Which orbitals give the best lower bound from a few operators: one C–C π bond and one C–H σ bond of para-xylylene with its C6–H14 bond stretched to 2.40 Å

para-xylylene (C₈H₈, SMILES C=C1C=CC(=C)C=C1, with its heavy atoms numbered from the left), with its C6–H14 bond stretched from 1.08 to 2.40 Å. Bond lengths in Å: C5–C6 1.35. We keep 4 electrons in 4 localized RHF/6-31G orbitals, and freeze the other 52. Filled in the mean field: 1 = σ(C6–H14), 2 = π(C5–C6). Empty: 3 = σ*(C6–H14), 4 = π*(C5–C6).

Let a_p and b_p remove an up and a down electron from orbital p, and E_pq = a_p†a_q + b_p†b_q. Then H = Σ h_pq E_pq + ½ Σ (pq|rs) (E_pq E_rs − δ_qr E_ps) is defined by these rounded integrals, with h_pq = h_qp and (pq|rs) = (qp|rs) = (rs|pq). Any others are set to zero. That can drop small repulsion integrals, apart from their mean field, which we add to h. With that and the rounding, this H is only a model of the active space. Energies are in millihartree.
h11 = −1305, h22 = −1373, h33 = −1238, h44 = −1034, h13 = −185, h24 = 116
(11|11) = 421, (11|22) = 273, (11|33) = 433, (11|44) = 272, (22|22) = 434, (22|33) = 324, (22|44) = 446, (33|33) = 485, (33|44) = 327, (44|44) = 483
(12|12) = 9, (13|13) = 170, (14|14) = 9, (23|23) = 11, (24|24) = 130, (34|34) = 12
(11|13) = −19, (11|24) = −59, (22|13) = 106, (22|24) = −5, (33|13) = 24, (33|24) = −79, (44|13) = 109, (44|24) = 21
(12|14) = −8, (12|23) = 9, (12|34) = −9, (13|24) = −41, (14|23) = −9, (14|34) = 10, (23|34) = −11

E₀ is the lowest energy of this finite-basis H for 4 electrons with total spin 0. ⟨H⟩ is linear in the moments γ_pq = ⟨E_pq⟩ and Γ(pq|rs) = ⟨E_pq E_rs⟩ − δ_qr γ_ps, the spin-free one- and two-electron reduced density matrices (RDMs). As H is real, we can take the state to be real, with γ_pq = γ_qp and Γ(pq|rs) = Γ(rs|pq) = Γ(qp|sr). Minimizing ⟨H⟩ over all values of the moments that meet a chosen set of necessary conditions is a semidefinite program, and gives a lower bound (the variational 2-RDM method, or bootstrap).

Our operators are the excitations E_pq, the triplet excitations M_pq = √6 b_p†a_q, the singlet pairs S_pq = b_q a_p + b_p a_q, the triplet pairs T_pq = √6 a_q a_p, the hole pairs S† and T†, and c_p = √2 a_p and c†. The square roots only clear fractions. Averaging a state over all directions of its spin leaves γ and Γ unchanged, so we always do so, for trial states too. Then γ and Γ determine the averages of our operators' products. Normal ordering gives
⟨E_pq†E_rs⟩ = δ_pr γ_qs + Γ(qp|rs)
⟨M_pq†M_rs⟩ = 3δ_pr γ_qs − Γ(qp|rs) − 2Γ(qs|rp)
⟨S_pq†S_rs⟩ = Γ(pr|qs) + Γ(ps|qr)
⟨T_pq†T_rs⟩ = Γ(pr|qs) − Γ(ps|qr)
For holes, add 2δ_pq w_rs + 2δ_rs w_pq − δ_ps w_rq − δ_rq w_ps to each Γ(pq|rs), where w = δ − γ.

The N-representability conditions that we impose are:
- Sum rules, two for the number of electrons and one for the total spin: Σ γ_pp = 4, Σ_r Γ(pq|rr) = 3γ_pq and Σ_r Γ(pr|rq) = 0.
- Box bounds: 0 ≤ γ_pp ≤ 2, 0 ≤ Γ(pp|qq) ≤ 4, and any other γ is within ±1 and Γ within ±2.
- ⟨A†A⟩ ≥ 0 for each single operator A above.
- The square O†O has ⟨O†O⟩ ≥ 0 for every real combination O of the operators in a chosen basis, so that their moment matrix ⟨A†B⟩ is positive semidefinite. It has a block for each type of operator, and the constant 1 counts as type E. Complete blocks give the P (S, T), Q (S†, T†) and G (E, M) conditions.

This H is small enough to diagonalize, so we do that first. To make a trial state, we take the main kets of the exact lowest state, and optimize and round their amplitudes. This trial state, which we don't normalize, gives an upper bound. In its kets, pq creates the singlet pair a_p†b_q† + a_q†b_p†, and pp creates a_p†b_p†.
ψ = 100|11 22⟩ − 37|22 33⟩ − 17|11 44⟩ + 7|33 44⟩ − 4|12 34⟩ + 4|13 22⟩ + 2|11 24⟩ − |24 33⟩
Its energy is U ≈ −3516.716, and its correlation energy, counted from its first ket, is 90. The orbitals hold 1.75, 1.94, 0.25 and 0.06 electrons. By the gap we mean U minus the lower bound, and by a gain or loss a rise or fall of the lower bound. We also solve with complete blocks beforehand, and use that bound and E₀ to judge our progress and decide when to stop.

We start with an empty basis. The bound is then −6341.

A complete block is the same condition in any orbitals, but a few operators are not, and nor are the box bounds. We add up to 18 operators in these orbitals, and then start again in atom-centred orbitals that span the same space. To set that budget, we made a first run in each set of orbitals, not shown here. Each could go past 8 operators while its gap was still large, but had to stop once it had 20 or more. They added 20 and 18 respectively, and the first was cut off with its gap still large. We took the smallest number, but at least 8. At each step we look for single operators or small groups that would rule out the current minimizer, and shortlist them, mainly by cheap estimates that use ψ. We try each candidate by solving again, and keep the one that raises the bound most per operator. Those that we show or work through are picked afterwards: the winner, and a sample that favours large gains and violations. Choices are made before rounding, and ties or very near ties are broken arbitrarily. Gains, losses and computed bounds follow from the rounded gaps, so a very small gain or loss shows as zero. Moments, matrix entries, weights and other diagnostics are each rounded from unrounded values, so they can disagree in the last digits, or show as zero when small. Numbers are computed in floating point unless they are called proved. Proved bounds are rounded outwards, and the windows between them come from the printed numbers, as do percentages. By the minimizer we mean the optimal moments, taken near their analytic centre if they aren't unique.

In tables, O combines the new operators, and perhaps some already in the basis, so that its square has a negative average at the minimizer.

Step 1. The gap is 2824. We try 22 candidates, and show 10.
The off-diagonal moments that lower the minimizer's energy most, relative to ψ, are Γ(13|22) = −2 (0.09 in ψ; coefficient 212 in ⟨H⟩, counting every term with this moment), Γ(13|44) = −2 (0.00 in ψ; coefficient 218 in ⟨H⟩) and Γ(24|33) = 2 (0.01 in ψ; coefficient −158 in ⟨H⟩).
add | O | ⟨O†O⟩ | in ψ | gain
M11, M13, M24 | M11 + M13 + M24 | −36 | 0.6 | 759
M13, M22, M24, M44 | M13 + M24 − 0.8 M22 − 0.8 M44 | −50 | 0.7 | 1139
M13, M24, M33 | M13 + M24 + M33 | −36 | 0.9 | 508
M13, M24, M44 | M13 + M24 − M44 | −36 | 0.7 | 610
M14, M21 | M14 + M21 | −12 | 0.2 | 32
S12, S14, S23, S34 | S14 − S23 + S34 − 0.9 S12 | −44 | 1.4 | 1336
S14, S23, S34 | S14 − S23 + S34 | −24 | 0.2 | 778
S14, S34 | S14 + S34 | −8.0 | 0.08 | 379
S12†, S14†, S23†, S34† | S12† − S14† + S23† − 0.9 S34† | −44 | 1.3 | 1104
S12†, S23† | S12† + S23† | −8.0 | 0.06 | 280
We keep S12, S14, S23 and S34.

The dual solution is a certificate: it writes ⟨H⟩ as the bound plus nonnegative terms, such as weighted squares. A term's slack is its value in ψ, so the slacks add up to the gap and show where the bound, or ψ, falls short. In a tight certificate, an operator's square can therefore have a large weight only if the operator nearly annihilates ψ. A certificate's split into squares isn't unique, so squares that we quote in different places can come from different splits.

Step 2. The gap is 1488. We try 22 candidates, and show 9.
Terms with most slack, taking at most one from each block: 170(2 + Γ(13|13)) has 230; 130(2 + Γ(24|24)) has 217; 86(2 − Γ(11|13)) has 166.
Off the diagonal, the energy is lowered most by γ13 = 1 (0.04 in ψ; coefficient −370 in ⟨H⟩), γ24 = −1 (0.04 in ψ; coefficient 232 in ⟨H⟩), Γ(13|13) = −2 (−0.65 in ψ; coefficient 170 in ⟨H⟩) and Γ(24|24) = −2 (−0.33 in ψ; coefficient 130 in ⟨H⟩).
add | O | ⟨O†O⟩ | in ψ | gain
M13, M31 | M13 − 0.7 M31 | −5.4 | 0.58 | 199
M14, M21 | M14 + M21 | −12 | 0.2 | 32
M14, M23 | M14 + M23 | −12 | 0.1 | 54
M21, M34 | M21 + M34 | −12 | 0.3 | 52
M23, M34 | M23 + M34 | −12 | 0.2 | 44
S13, S22, S44 | S13 + S44 + 0.8 S22 | −19 | 1.5 | 305
S11†, S33† | S11† + 0.7 S33† | −4.1 | 0.38 | 262
S22†, S44† | S22† + 0.7 S44† | −4.1 | 1.1 | 227
T14†, T23† | T14† + T23† | −8.0 | 1.1 | 71
We keep S11† and S33†. To see why S11† and S33† go together, note that S11†|22 33⟩ = S33†|11 22⟩. These kets have amplitudes −37 and 100 in ψ, so they cancel in S11† + 0.37 S33†. Its square averages to 0.0002 in ψ, against 0.48 for S11† alone. The new certificate has S33† in the square of S11† + 0.49 S33†, with weight 87, and its cross terms with S33† supply all of the coefficient 170 of Γ(13|13) in ⟨H⟩.

Step 3. The gap is 1226. We try 22 candidates, and show 13.
(a) The minimizer has Γ(12|32) = −2 (0.00 in ψ; coefficient 18 in ⟨H⟩) and γ24 = −1 (0.04 in ψ; coefficient 232 in ⟨H⟩). For A = S13†, B = S22†, C = S24† and D = S44†,
⟨A†A⟩ = 2 − γ11 − γ33 + Γ(11|33) + Γ(13|31) = 0
⟨A†B⟩ = 2Γ(12|32) = −4, ⟨B†B⟩ = 4 − 4γ22 + 2Γ(22|22) = 0
⟨A†C⟩ = Γ(12|34) + Γ(14|32) = 4, ⟨B†C⟩ = −2γ24 + 2Γ(22|24) = 2.95, ⟨C†C⟩ = 2 − γ22 − γ44 + Γ(22|44) + Γ(24|42) = 0
⟨A†D⟩ = 2Γ(14|34) = −4, ⟨B†D⟩ = 2Γ(24|24) = −4, ⟨C†D⟩ = −2γ24 + 2Γ(24|44) = −2, ⟨D†D⟩ = 4 − 4γ44 + 2Γ(44|44) = 3.99
So O = A + 0.9B − 0.7C + 0.5D has ⟨O†O⟩ = −22, against 0.5 in ψ.
Adding S13†, S22†, S24† and S44† would constrain Γ(24|24), Γ(11|13), Γ(24|44), Γ(23|43) and 10 more, whose box-bound terms have slack 217 + 166 + 104 + 44 + 275 = 806. They gain 666.
(b) The minimizer has Γ(14|34) = −2 (0.00 in ψ; coefficient 20 in ⟨H⟩), Γ(12|32) = −2 (0.00 in ψ; coefficient 18 in ⟨H⟩), Γ(24|24) = −2 (−0.33 in ψ; coefficient 130 in ⟨H⟩), Γ(11|33) = 0.00, Γ(13|31) = 0.00, Γ(22|22) = 2.00 and Γ(44|44) = 0. For O = S13 + S44 + 0.7 S22,
⟨O†O⟩ = [Γ(11|33) + Γ(13|31)] + 2Γ(44|44) + 0.98Γ(22|22) + 4Γ(14|34) + 2.8Γ(12|32) + 2.8Γ(24|24) = 0.00 + 0.00 + 1.96 − 8.00 − 5.60 − 5.60 = −17.24, against 1.1 in ψ.
Adding S13, S22 and S44 would constrain Γ(24|24), Γ(14|34) and Γ(12|32), whose box-bound terms have slack 217 + 40 + 36 = 293. They gain 295, though none of them helps alone.
Gains from other candidates: E21 and E43 → 102; E24, E42 and E44 → 311; M24 and M42 → 194; M24 and M44 → 102; S13† → 85; S22† → 40; S22† and S24† → 188; S22†, S24† and S44† → 432; S22† and S44† → 284; S24† → 76; S44† → 28.
We keep S13†, S22†, S24† and S44†. Note that S22†|11 44⟩ = S44†|11 22⟩. These kets have amplitudes −17 and 100 in ψ, so they cancel in S22† + 0.17 S44†. Its square averages to 0.0005 in ψ, against 0.11 for S22† alone. The new certificate has S44† in the square of S22† + 0.38 S44† − 0.26 S24† + 0.15 S13† + …, with weight 86, and its cross terms with S44† supply all of the coefficient 130 of Γ(24|24) in ⟨H⟩.

Step 4. The gap is 560. We try 22 candidates, and show 10.
Slack in each block or other part of the certificate, leaving out any that rounds to zero: box bounds 456, single operators 10, S 65, S† 29.
Terms with most slack: 64(2 + Γ(14|23)) has 133; 64(2 + Γ(12|43)) has 133; 86(1 − γ13) has 82.
(a) The minimizer has Γ(12|43) = −2 (0.07 in ψ; coefficient −18 in ⟨H⟩) and Γ(13|42) = 1.62 (−0.03 in ψ; coefficient −82 in ⟨H⟩). For A = T14, B = T23 and C = T12,
⟨A†A⟩ = Γ(11|44) − Γ(14|41) = 0.20
⟨A†B⟩ = Γ(12|43) − Γ(13|42) = −3.62, ⟨B†B⟩ = Γ(22|33) − Γ(23|32) = 0.46
⟨A†C⟩ = Γ(11|24) − Γ(12|41) = −3.41, ⟨B†C⟩ = Γ(12|23) − Γ(13|22) = −3.29, ⟨C†C⟩ = Γ(11|22) − Γ(12|21) = 4.24
So O = A + B + 0.7C has ⟨O†O⟩ = −14, against 3.5 in ψ.
Adding T12, T14 and T23 would constrain Γ(12|43), Γ(12|41) and Γ(12|23), whose box-bound terms have slack 133 + 69 + 8 = 210. They gain 138.
(b) The minimizer has Γ(12|43) = −2 (0.07 in ψ; coefficient −18 in ⟨H⟩) and Γ(13|42) = 1.62 (−0.03 in ψ; coefficient −82 in ⟨H⟩). For A = T14† and B = T23†,
⟨A†A⟩ = 6 − 3γ11 − 3γ44 + Γ(11|44) − Γ(14|41) = 0.46
⟨A†B⟩ = Γ(12|43) − Γ(13|42) = −3.62, ⟨B†B⟩ = 6 − 3γ22 − 3γ33 + Γ(22|33) − Γ(23|32) = 0.20
So O = A + B has ⟨O†O⟩ = −6.6, against 1.1 in ψ.
Adding T14† and T23† would constrain Γ(12|43), whose box-bound term has slack 133. They gain 92.
(c) The minimizer has Γ(12|41) = 2 (−0.03 in ψ; coefficient −16 in ⟨H⟩) and Γ(12|23) = −2 (−0.05 in ψ; coefficient 18 in ⟨H⟩). For A = S12†, B = S14† and C = S23†,
⟨A†A⟩ = 2 − γ11 − γ22 + Γ(11|22) + Γ(12|21) = 0
⟨A†B⟩ = −γ24 + Γ(11|24) + Γ(12|41) = 1.59, ⟨B†B⟩ = 2 − γ11 − γ44 + Γ(11|44) + Γ(14|41) = 0.37
⟨A†C⟩ = −γ13 + Γ(12|23) + Γ(13|22) = −1.71, ⟨B†C⟩ = Γ(12|43) + Γ(13|42) = −0.38, ⟨C†C⟩ = 2 − γ22 − γ33 + Γ(22|33) + Γ(23|32) = 0.45
So O = A − 0.6B + 0.6C has ⟨O†O⟩ = −3.4, against 0.10 in ψ.
Adding S12†, S14† and S23† would constrain Γ(12|43), γ13, Γ(12|41), γ24 and Γ(12|23), whose box-bound terms have slack 133 + 82 + 69 + 23 + 8 = 315. They gain 163, though none of them helps alone.
Gains from other candidates: E21 and E43 → 100; M11 and M24 → 83; M34, M41 and M43 → 16; M34 and M43 → 6; S12† and S23† → 94; T14 and T23 → 92; T14†, T23† and T34† → 138.
We keep S12†, S14† and S23†.

Step 5. The gap is 397. We try 22 candidates, and show 14.
Slack by part: box bounds 338, single operators 11, S 8, S† 40.
(a) The minimizer has Γ(12|43) = −2 (0.07 in ψ; coefficient −18 in ⟨H⟩) and Γ(13|42) = 1.64 (−0.03 in ψ; coefficient −82 in ⟨H⟩). For A = T14, B = T23, C = T12 and D = T34,
⟨A†A⟩ = Γ(11|44) − Γ(14|41) = 0.99
⟨A†B⟩ = Γ(12|43) − Γ(13|42) = −3.64, ⟨B†B⟩ = Γ(22|33) − Γ(23|32) = 1.03
⟨A†C⟩ = Γ(11|24) − Γ(12|41) = −3.95, ⟨B†C⟩ = Γ(12|23) − Γ(13|22) = −3.89, ⟨C†C⟩ = Γ(11|22) − Γ(12|21) = 3.83
⟨A†D⟩ = Γ(13|44) − Γ(14|43) = −2.67, ⟨B†D⟩ = Γ(23|34) − Γ(24|33) = −2.95, ⟨C†D⟩ = Γ(13|24) − Γ(14|23) = 3.69, ⟨D†D⟩ = Γ(33|44) − Γ(34|43) = 0
So O = A + B + 0.6C + 0.5D has ⟨O†O⟩ = −17, against 2.9 in ψ.
Adding T12, T14, T23 and T34 would constrain Γ(12|43), Γ(13|24), Γ(11|24) and Γ(13|22), whose box-bound terms have slack 133 + 123 + 70 + 8 = 334. They gain 257.
(b) The minimizer has Γ(12|43) = −2 (0.07 in ψ; coefficient −18 in ⟨H⟩) and Γ(13|42) = 1.64 (−0.03 in ψ; coefficient −82 in ⟨H⟩). For A = T14, B = T23 and C = T12,
⟨A†A⟩ = Γ(11|44) − Γ(14|41) = 0.99
⟨A†B⟩ = Γ(12|43) − Γ(13|42) = −3.64, ⟨B†B⟩ = Γ(22|33) − Γ(23|32) = 1.03
⟨A†C⟩ = Γ(11|24) − Γ(12|41) = −3.95, ⟨B†C⟩ = Γ(12|23) − Γ(13|22) = −3.89, ⟨C†C⟩ = Γ(11|22) − Γ(12|21) = 3.83
So O = A + B + 0.8C has ⟨O†O⟩ = −15, against 4.3 in ψ.
Adding T12, T14 and T23 would constrain Γ(12|43), Γ(11|24) and Γ(13|22), whose box-bound terms have slack 133 + 70 + 8 = 211. They gain 114.
Gains from other candidates: E12 and E34 → 53; E13, E24 and E31 → 152; E13, E24, E31 and E42 → 172; E13, E24 and E42 → 149; E24 and E31 → 76; M13 and M24 → 34; T12 and T34 → 80; T14 and T23 → 49; T12†, T14†, T23† and T34† → 257; T12† and T34† → 80; T14† and T23† → 49; T14†, T23† and T34† → 114.
We keep T12, T14, T23 and T34.

If a square averages to −v at the minimizer, forcing it up to zero should raise the bound by about kv²/2, where k is its stiffness. A new operator often gains more than that, since it allows other squares too. One extra solve gives the stiffness of every square: 1/k = gᵀ(∇²Φ)⁻¹g, where g is the gradient of that average with respect to the independent moments, and Φ = −μ Σ log det is the interior-point solver's barrier, summed over the blocks and scalar inequalities, at the central path's point with μ = gap/200. These estimates can be a poor guide, so we leave them out at steps where box bounds account for much of the gap, and out of a step's table, or its set of worked examples, if that has an estimate far above the gap.

Step 6. The gap is 139.9. We try 1 candidate.
Terms with most slack: the square of T34 − 0.87 T14 − 0.79 T23 − 0.7 T12 with weight 20 has 63; the square of S22† + 0.57 S44† + 0.31 S24† + 0.23 S11† + … with weight 49 has 32.
The minimizer has Γ(12|41) = 0.55 (−0.03 in ψ; coefficient −16 in ⟨H⟩) and Γ(11|22) = 2.74 (3.40 in ψ). For A = S12†, B = S14† and C = S34†,
⟨A†A⟩ = 2 − γ11 − γ22 + Γ(11|22) + Γ(12|21) = 0.13
⟨A†B⟩ = −γ24 + Γ(11|24) + Γ(12|41) = 0.23, ⟨B†B⟩ = 2 − γ11 − γ44 + Γ(11|44) + Γ(14|41) = 0.40
⟨A†C⟩ = Γ(13|24) + Γ(14|23) = 0.53, ⟨B†C⟩ = −γ13 + Γ(13|44) + Γ(14|43) = −0.78, ⟨C†C⟩ = 2 − γ33 − γ44 + Γ(33|44) + Γ(34|43) = 1.93
So O = A − 0.9B − 0.5C has ⟨O†O⟩ = −0.71, against 0.48 in ψ.
Adding S34† would give the enlarged matrix the lowest eigenvalue −0.42, whose eigenvector's square has stiffness 330, which suggests a gain of 29. It gains 27.2.
We keep S34†, which puts a singlet pair into σ*(C6–H14) and π*(C5–C6).

With 18 operators added, the bound is −3629.4 and the gap is 112.7.

The sum-of-squares certificate for the conditions that we chose, rounded to rational numbers and verified in exact arithmetic, proves E₀ ≥ −3629.5. These are some of its main squares:
weight | operator | slack
191 | S13† − 0.17 S11† − 0.06 S33† − 0.05 S24† + … | 2
98 | S12† + 0.36 S23† − 0.3 S14† − 0.27 S34† | 9
89 | S11† + 0.45 S33† + 0.04 S44† + 0.03 S22† | 3
Note that S13†|13 22⟩ = −S11†|22 33⟩. These kets have amplitudes 4 and −37 in ψ, so they cancel in S13† − 0.11 S11†. Its square averages to 0.0026 in ψ, against 0.0081 for S13† alone.
Since S12† puts an electron into the nearly full π(C5–C6), it nearly annihilates ψ, and its square averages to only 0.019 there.

With the trial state, we have proved −3629.5 ≤ E₀ ≤ −3516.7, a window of 112.8, or 1.3 times ψ's correlation energy. Our earlier diagonalization gave E₀ ≈ −3517.0, so the lower bound is off by 112.5 and the upper by 0.3.

Now take atom-centred orbitals. In terms of the first set of orbitals χ, they are:
1 = sp(C6→H14) ≈ 0.67χ1 + 0.75χ3
2 = s(H14) ≈ 0.75χ1 − 0.67χ3
3 = p(C5) ≈ 0.67χ2 + 0.74χ4
4 = p(C6) ≈ 0.74χ2 − 0.67χ4
The integrals are rounded afresh, so E₀ may change a little:
h11 = −1451, h22 = −1095, h33 = −1074, h44 = −1333, h12 = −52, h34 = −158
(11|11) = 624, (11|22) = 270, (11|33) = 299, (11|44) = 519, (22|22) = 607, (22|33) = 162, (22|44) = 217, (33|33) = 601, (33|44) = 321, (44|44) = 566
(12|12) = 7, (13|13) = 2, (14|14) = 38, (34|34) = 5
(11|12) = −18, (11|34) = −11, (22|12) = −13, (33|12) = −9, (33|34) = −13, (44|12) = −19, (44|34) = −10
(13|14) = −2

As before, we first diagonalize H, solve with complete blocks, and make a trial state:
ψ = 50|12 34⟩ + 35|12 44⟩ + 31|12 33⟩ + 24|22 34⟩ + 22|22 44⟩ + 19|11 34⟩ + 14|11 33⟩ + 13|11 44⟩ + 13|22 33⟩ + 5|14 23⟩
Its energy is U ≈ −3513.268, and its correlation energy, counted from the determinant of its most occupied natural orbitals, is 91. The orbitals hold 0.96, 1.04, 0.95 and 1.05 electrons.

With the same starting basis, the bound is −4102.

Steps 1 to 3, showing only what we keep:
step | gap | add | O | ⟨O†O⟩ | in ψ | gain
1 | 589 | E11, E22, E43, E44 | E22 + E43 − 0.9 E44 − 0.7 E11 | −11 | 0.8 | 169
2 | 420 | E33, E34 | E33 − E34 − 0.8 E43 | −10 | 1.1 | 120
3 | 300 | E12, E21 | E11 − 0.9 E12 − 0.7 E21 | −7.1 | 1.3 | 141

Step 4. The gap is 159.0. We try 22 candidates, and show 8.
Terms with most slack: 38(2 + Γ(14|14)) has 76; the square of E12 − 0.85 E11 − 0.77 E44 + 0.66 E21 + … with weight 17 has 22.
Off the diagonal, the energy is lowered most by Γ(14|14) = −2 (0.00 in ψ; coefficient 38 in ⟨H⟩), Γ(14|41) = −0.96 (−0.58 in ψ; coefficient 38 in ⟨H⟩) and Γ(13|14) = 2 (0.00 in ψ; coefficient −4 in ⟨H⟩).
add | O | ⟨O†O⟩ | in ψ | gain
E14, E31 | E14 − 0.8 E31 | −2.5 | 0.85 | 6.9
E14, E41 | E14 + E41 | −3.9 | 0.86 | 72.4
M13, M14, M31 | M31 − 0.7 M13 + 0.6 M14 | −13 | 1.5 | 9.9
M13, M31 | M13 − M31 | −10 | 2.8 | 3.3
S11, S33, S34 | S11 + 0.8 S33 − 0.7 S34 | −12 | 0.3 | 18.4
S11, S44 | S11 + S44 | −7.3 | 1.0 | 69.7
S11†, S34† | S11† − 0.9 S34† | −5.6 | 1.5 | 6.6
S11†, S44† | S11† + S44† | −7.3 | 1.0 | 68.5
We keep E14 and E41.

Step 5. The gap is 86.6. We try 22 candidates, and show 11.
Terms with most slack: the square of E12 − 0.89 E11 − 0.77 E44 + 0.65 E21 + … with weight 17 has 22; 4.0(2 − Γ(13|14)) has 8; 4.0(2 + Γ(23|42)) has 6.
(a) The minimizer has Γ(13|14) = 2 (0.00 in ψ; coefficient −4 in ⟨H⟩), γ11 = 0.93, γ33 = 0.95, Γ(13|31) = −0.90 and Γ(14|41) = −0.03. For O = E13 − 0.8 E41,
⟨O†O⟩ = [γ33 + Γ(13|31)] + 0.64[γ11 + Γ(14|41)] − 1.6Γ(13|14) = 0.05 + 0.58 − 3.20 = −2.57, against 0.82 in ψ.
Adding E13 would give eigenvalue −2.8 and stiffness 29, so we expect 114, except that a gain can't exceed the gap. It gains 16.0.
(b) The minimizer has Γ(13|13) = −2 (0.00 in ψ; coefficient 2 in ⟨H⟩), Γ(13|41) = 1.08 (−0.44 in ψ; coefficient −4 in ⟨H⟩), γ34 = 0.92 and γ44 = 1.05. For O = E13 + E31 − 0.9 E14,
⟨O†O⟩ = [γ33 + Γ(13|31)] + [γ11 + Γ(13|31)] + 0.81[γ44 + Γ(14|41)] + 2Γ(13|13) − 1.8[γ34 + Γ(13|41)] − 1.8Γ(13|14) = 0.05 + 0.03 + 0.83 − 4.00 − 3.60 − 3.60 = −10.29, against 0.7 in ψ.
Adding E13 and E31 would give eigenvalue −4.7 and stiffness 10, so we expect 110, except that a gain can't exceed the gap. They gain 28.4, and separately they gain 16.0 and 12.3.
(c) The minimizer has Γ(14|14) = −0.96 (0.00 in ψ; coefficient 38 in ⟨H⟩), Γ(24|42) = −1.02 (−0.47 in ψ; coefficient 0 in ⟨H⟩), γ12 = 0.78, γ22 = 1.07, Γ(14|24) = 0 and Γ(14|42) = −0.39. For O = E42 − 0.8 E41 − 0.6 E14,
⟨O†O⟩ = [γ22 + Γ(24|42)] + 0.64[γ11 + Γ(14|41)] + 0.36[γ44 + Γ(14|41)] − 1.6[γ12 + Γ(14|42)] − 1.2Γ(14|24) + 0.96Γ(14|14) = 0.05 + 0.58 + 0.37 − 0.62 + 0.00 − 0.92 = −0.54, against 0.44 in ψ.
Adding E42 would give eigenvalue −0.28 and stiffness 0.34, so we expect less than 0.1. It gains 0.0.
Gains from other candidates: E24 → 0.0; E31 → 12.3; M13 and M41 → 6.2; M14 and M31 → 5.9; S11, S33 and S34 → 18.7; S11 and S34 → 7.1; S11† and S34† → 6.5; S23† and S24† → 6.6.
We keep E13, which moves an electron from p(C5) to sp(C6→H14). The operator E13 − 0.9 E14 takes an electron from the antibonding combination of p(C5) and p(C6), φ3 − 0.9φ4 (where φ_p is orbital p), which holds only 0.07 electrons. So its square averages to only 0.082 in ψ, against 0.58 for E13 alone. The new certificate has E13 in the square of E14 + E41 − 0.29 E13, with weight 6.8, and its cross terms with E13 supply all of the coefficient −4 of Γ(13|14) in ⟨H⟩.

Step 6. The gap is 70.6. We try 22 candidates, and show 9.
(a) The minimizer has Γ(13|13) = −2 (0.00 in ψ; coefficient 2 in ⟨H⟩), γ11 = 0.93, γ33 = 0.95, Γ(11|33) = 0.90 and Γ(13|31) = −0.90. For O = M13 − M31,
⟨O†O⟩ = [3γ33 − 2Γ(11|33) − Γ(13|31)] + [3γ11 − 2Γ(11|33) − Γ(13|31)] + 6Γ(13|13) = 1.95 + 1.89 − 12.00 = −8.16, against 2.8 in ψ.
Adding M13 and M31 would give eigenvalue −4.1 and stiffness 1.3, so we expect 11. They gain 2.7.
(b) The minimizer has Γ(11|22) = 0.87 (0.82 in ψ), γ11 = 0.933 (0.956 in ψ), Γ(12|21) = 0.87 (0.81 in ψ; coefficient 7 in ⟨H⟩), Γ(11|11) = 0.06 and Γ(11|12) = 0.35. For O = M21 + 0.4 M11,
⟨O†O⟩ = [3γ11 − 2Γ(11|22) − Γ(12|21)] + 0.16[3γ11 − 3Γ(11|11)] − 2.4Γ(11|12) = 0.19 + 0.42 − 0.84 = −0.23, against 0.013 in ψ.
Adding M11 and M21 would give eigenvalue −0.21 and stiffness 520, so we expect 11. They gain 8.0.
(c) For O = E13 + E31,
⟨O†O⟩ = [γ33 + Γ(13|31)] + [γ11 + Γ(13|31)] + 2Γ(13|13) = 0.05 + 0.03 − 4.00 = −3.92, against 1.2 in ψ.
Adding E31 would give eigenvalue −2.1 and stiffness 10, so we expect 22. It gains 12.4.
Gains from other candidates: E42 → 0.0; S11 and S12 → 4.1; S11 and S33 → 3.8; S11, S33 and S44 → 5.5; S11† and S33† → 3.5; S11† and S44† → 1.3.
We keep E31, which moves an electron from sp(C6→H14) to p(C5). The operator E31 + 1.1 E41 puts an electron into the bonding combination of p(C5) and p(C6), φ3 + 1.1φ4, which already holds 1.93 electrons. So its square averages to only 0.072 in ψ, against 0.58 for E31 alone. The new certificate has E31 in the square of E41 + 0.67 E31 + 0.24 E14 + 0.05 E13, with weight 32, and its cross terms with E31 supply all of the coefficient 2 of Γ(13|13) in ⟨H⟩.

Step 7. The gap is 58.2. We try 22 candidates, and show 13.
Terms with most slack: the square of E12 − 0.94 E11 − 0.8 E44 + 0.64 E21 + … with weight 17 has 22.
(a) The minimizer has Γ(11|22) = 0.87 (0.82 in ψ), γ11 = 0.931 (0.956 in ψ), Γ(12|21) = 0.87 (0.81 in ψ; coefficient 7 in ⟨H⟩), Γ(11|11) = 0.06 and Γ(11|12) = 0.35. For O = M21 + 0.4 M11,
⟨O†O⟩ = [3γ11 − 2Γ(11|22) − Γ(12|21)] + 0.16[3γ11 − 3Γ(11|11)] − 2.4Γ(11|12) = 0.18 + 0.42 − 0.84 = −0.24, against 0.013 in ψ.
Adding M11 and M21 would give eigenvalue −0.21 and stiffness 510, so we expect 11. They gain 8.5.
(b) The minimizer has Γ(12|12) = −0.66 (0.17 in ψ; coefficient 7 in ⟨H⟩), γ12 = 0.78, γ22 = 1.07, Γ(12|22) = 0.43 and Γ(22|22) = 0.20. For O = M21 − 0.9 M12 − 0.5 M22,
⟨O†O⟩ = [3γ11 − 2Γ(11|22) − Γ(12|21)] + 0.81[3γ22 − 2Γ(11|22) − Γ(12|21)] + 0.25[3γ22 − 3Γ(22|22)] + 5.4Γ(12|12) − [3γ12 − 3Γ(12|22)] − 2.7Γ(12|22) = 0.18 + 0.49 + 0.65 − 3.56 − 1.05 − 1.16 = −4.45, against 0.35 in ψ.
Adding M12, M21 and M22 would give eigenvalue −2.2 and stiffness 10, so we expect 24. They gain 28.5.
(c) The minimizer has Γ(12|12) = −0.66 (0.17 in ψ; coefficient 7 in ⟨H⟩). For A = S22†, B = S11† and C = S12†,
⟨A†A⟩ = 4 − 4γ22 + 2Γ(22|22) = 0.11
⟨A†B⟩ = 2Γ(12|12) = −1.32, ⟨B†B⟩ = 4 − 4γ11 + 2Γ(11|11) = 0.39
⟨A†C⟩ = −2γ12 + 2Γ(12|22) = −0.69, ⟨B†C⟩ = −2γ12 + 2Γ(11|12) = −0.87, ⟨C†C⟩ = 2 − γ11 − γ22 + Γ(11|22) + Γ(12|21) = 1.75
So O = A + 0.9B + 0.5C has ⟨O†O⟩ = −3.0, against 0.22 in ψ.
Adding S11†, S12† and S22† would give eigenvalue −1.4 and stiffness 22, so we expect 22. They gain 27.3.
Gains from other candidates: E23 → 0.0; E24 → 0.0; E32 → 0.0; E32 and E42 → 0.0; M11, M12 and M21 → 28.1; M12 and M21 → 8.1; M33 and M34 → 3.3; S11, S12 and S22 → 26.0; S11† and S22† → 8.1; S34† and S44† → 4.0.
We keep M12, M21 and M22. Note that M21|11 34⟩ = M22|12 34⟩. These kets have amplitudes 19 and 50 in ψ, so they cancel in M21 − 0.38 M22. Its square averages to 0.014 in ψ, against 0.41 for M21 alone. The new certificate has M22 in the square of M21 − 0.62 M22 − 0.44 M12, with weight 15, and its cross terms with M22 supply −58 of the coefficient −104 of γ12 in ⟨H⟩.

Step 8. The gap is 29.72. We try 22 candidates, and show 6.
Slack by part: single operators 0.5, E 28.9, M 0.3.
Terms with most slack: the square of E33 − 0.6 E34 − 0.42 E44 − 0.21 E11 + … with weight 109 has 12.
Off the diagonal, the energy is lowered most by Γ(14|14) = −0.13 (0.00 in ψ; coefficient 38 in ⟨H⟩), Γ(14|41) = −0.64 (−0.58 in ψ; coefficient 38 in ⟨H⟩) and Γ(34|34) = −0.13 (0.32 in ψ; coefficient 5 in ⟨H⟩).
add | lowest eigenvector of the enlarged matrix | eigenvalue −v | eigenvector's square in ψ | k | kv²/2 | gain
M11 | 0.8 M21 + 0.5 M11 + 0.2 M22 + 0.06 M12 | −0.033 | 0.013 | 52 | 0.03 | 0.08
M34 | 0.7 M21 + 0.6 M34 + 0.5 M12 + … | −0.62 | 0.34 | 0.022 | <0.01 | 0.00
M43 | 0.6 M43 + 0.6 M12 + 0.5 M21 + 0.08 M22 | −0.71 | 0.31 | 0.020 | 0.01 | 0.00
S33, S34, S44 | 0.6 S33 + 0.6 S44 − 0.5 S34 | −0.58 | 0.15 | 64 | 11 | 17.99
S11†, S33†, S34† | 0.8 S33† + 0.5 S11† + 0.4 S34† | −0.28 | 0.15 | 52 | 2.0 | 4.50
S34†, S44† | 0.9 S44† + 0.5 S34† | −0.086 | 0.019 | 2300 | 8.5 | 3.56
We keep S33, S34 and S44. The operator S34 − 1.1 S33 takes an electron from the antibonding combination of p(C6) and p(C5), φ4 − 1.1φ3, which holds only 0.07 electrons. So its square averages to only 0.11 in ψ, against 1.3 for S34 alone. The new certificate has S34 in the square of S34 − S33 − 0.62 S44, with weight 25.

With 18 operators added, the bound is −3525.00 and the gap is 11.73.

The sum-of-squares certificate for the conditions that we chose, rounded to rational numbers and verified in exact arithmetic, proves E₀ ≥ −3525.00. These are some of its main squares:
weight | operator | slack
168 | E22 − 0.37 E44 − 0.33 E33 − 0.31 E21 + … | 0.8
115 | E33 − 0.62 E44 + 0.59 E43 − 0.49 E11 + … | 1.0
25 | S34 − S33 − 0.62 S44 | 0.4

With the trial state, we have proved −3525.00 ≤ E₀ ≤ −3513.26, a window of 11.74, or 13% of ψ's correlation energy. Our earlier diagonalization gave E₀ ≈ −3513.37, so the lower bound is off by 11.63 and the upper by 0.11.

Each set of orbitals has its own trial state, and complete blocks would leave them gaps of 2.585 and 2.513. So to compare them, we give how far each gap is above that:
operators added, at most | localized orbitals | atom-centred orbitals
0 | 2821 | 586
4 | 1485 | 417
7 | 1223 | 297
11 | 557 | 68.1
14 | 394 | 55.7
18 | 110.1 | 9.22